Local energies of the spin-(3/2, 1) XXZ bond-alternating chain

Each cell n ∈ ℤ has spins aₙ and bₙ of lengths 3/2 and 1 (ħ = 1), and

H = Σₙ [aˣₙbˣₙ + aʸₙbʸₙ + 0.5 aᶻₙbᶻₙ + 1.5 (bˣₙaˣₙ₊₁ + bʸₙaʸₙ₊₁) + 0.75 bᶻₙaᶻₙ₊₁].

Bound the ground-state energy per cell, e, by Barta's inequality with Jastrow functions.

Bounds are rounded outwards (lower ones down, upper ones and ⟨H⟩ up). Gaps come from the printed bounds.

Turning every aₙ by π about z leaves no positive off-diagonal element. The ground state is then nonnegative, so for any ψ > 0, e is an average of the local energy Hψ/ψ per cell over configurations, and at least its minimum. For spins of length s and z component m, put ψ = φ Π √binomial(2s, s + m). A step from m to m ± 1 then contributes s ∓ m in place of a square root. A pattern lists the sites in the order a₁, b₁, a₂, … and repeats. In patterns, +, 0 and − are m = 1, 0 and −1. Single and double arrows are m = ±½ and ±3/2.

For φ = 1 the local energy is 1.875 on ⇑+, −3.75 on ⇑0, −9.375 on ⇑−, −1.875 on ↑+ and −5.625 on ↑−, and a search of all patterns finds nothing lower than −9.375.

For φ = Πₙ u^((aᶻₙ)²), lowering aᶻₙ and raising bᶻₙ multiplies φ by u^(−2aᶻₙ + 1); lowering bᶻₙ and raising aᶻₙ₊₁, by u^(2aᶻₙ₊₁ + 1) (with the values before the move).

pattern | local energy | at u = 3/2
⇑+ | 1.875 | 1.8750
⇑0 | −3.75u⁻² | −1.6667
⇑− | −1.875 − 7.5u⁻² | −5.2083
↑+ | 0.625 − 2.5u² | −5.0000
↑0 | −2.5 − 1.25u² | −5.3125
↑− | −5.625 | −5.6250

Each piece of the local energy depends on at most two consecutive spins, so a configuration is a path through overlapping words, and the lowest is a cycle. The table shows a few, including the lowest from a search of them all, the pattern ↑−, so e ≥ −5.625.

For φ = Πₙ u^(2 aᶻₙbᶻₙ) v^(2 bᶻₙaᶻₙ₊₁), lowering aᶻₙ and raising bᶻₙ multiplies φ by u^(2aᶻₙ − 2bᶻₙ − 2) v^(−2bᶻₙ₋₁ + 2aᶻₙ₊₁); lowering bᶻₙ and raising aᶻₙ₊₁, by u^(−2aᶻₙ + 2bᶻₙ₊₁) v^(2bᶻₙ − 2aᶻₙ₊₁ − 2).

pattern | local energy | at u = 11/12, v = 6/7
⇑+ | 1.875 | 1.8750
⇑0 | −1.5uv³ − 2.25u³v | −2.3514
⇑− | −1.875 − 3u³v⁵ − 4.5u⁵v³ | −4.7782
↑+ | 0.625 − u⁻¹v − 1.5uv⁻¹ | −1.9142
⇑+⇓− | −0.375 − 4.5u⁻⁵v³ | −4.7534
↑+↓− | −0.125 − 3u⁻³v − u⁻¹v⁻¹ | −4.7361
↑0↓0 | −0.5u⁻³v − 2.5u⁻¹v⁻¹ − 0.75uv⁻³ | −4.82994

With words of four spins, the search finds no cycle below the pattern ↑0↓0, so e ≥ −4.8300.

A matrix-product state of bond dimension 32 gives e ≤ −4.417. Each row below optimizes one factor for every product of z components of its type and of even degree. Distances count places in the order above. The factors printed above were simplified, so a row of the same type can do better. A gap is the distance to −4.417 as a fraction of |e| ≈ 4.417.

products | factors | e ≥ | gap | some lowest patterns | ⟨H⟩ in ψ | time
one site | 2 | −5.348 | 21% | ⇑−, ↑0, ↑− | −3.178 | 0.01 s
pairs, distance ≤ 1 | 4 | −4.786 | 8.4% | ⇑−, ⇓+, ⇑+⇓− | −4.218 | 0.03 s
pairs, distance ≤ 2 | 6 | −4.687 | 6.1% | ⇑−, ⇓+, ⇑+⇓− | −4.266 | 0.07 s
pairs, distance ≤ 3 | 8 | −4.642 | 5.1% | ⇑−, ⇓+, ↑0↓0 | not computed | 0.4 s
degree ≤ 4, distance ≤ 1 | 8 | −4.713 | 6.7% | ⇑−, ⇓+, ⇑+⇓− | −4.207 | 0.07 s
degree ≤ 4, distance ≤ 2 | 20 | −4.596 | 4.1% | ⇑−, ⇓+, ⇑+⇓− | −4.286 | 1 s

So local energies and that state give −4.596 ≤ e ≤ −4.417. The lower bound comes from the optimized factors of the row “degree ≤ 4, distance ≤ 2”, by a separate certificate that is not printed. For comparison, locally translation-invariant density matrices on five spins give e ≥ −4.505 (0.8 s), a gap of 0.088, which is 2.0 times narrower than the 0.179 of local energies. Altogether, with those density matrices, −4.505 ≤ e ≤ −4.417.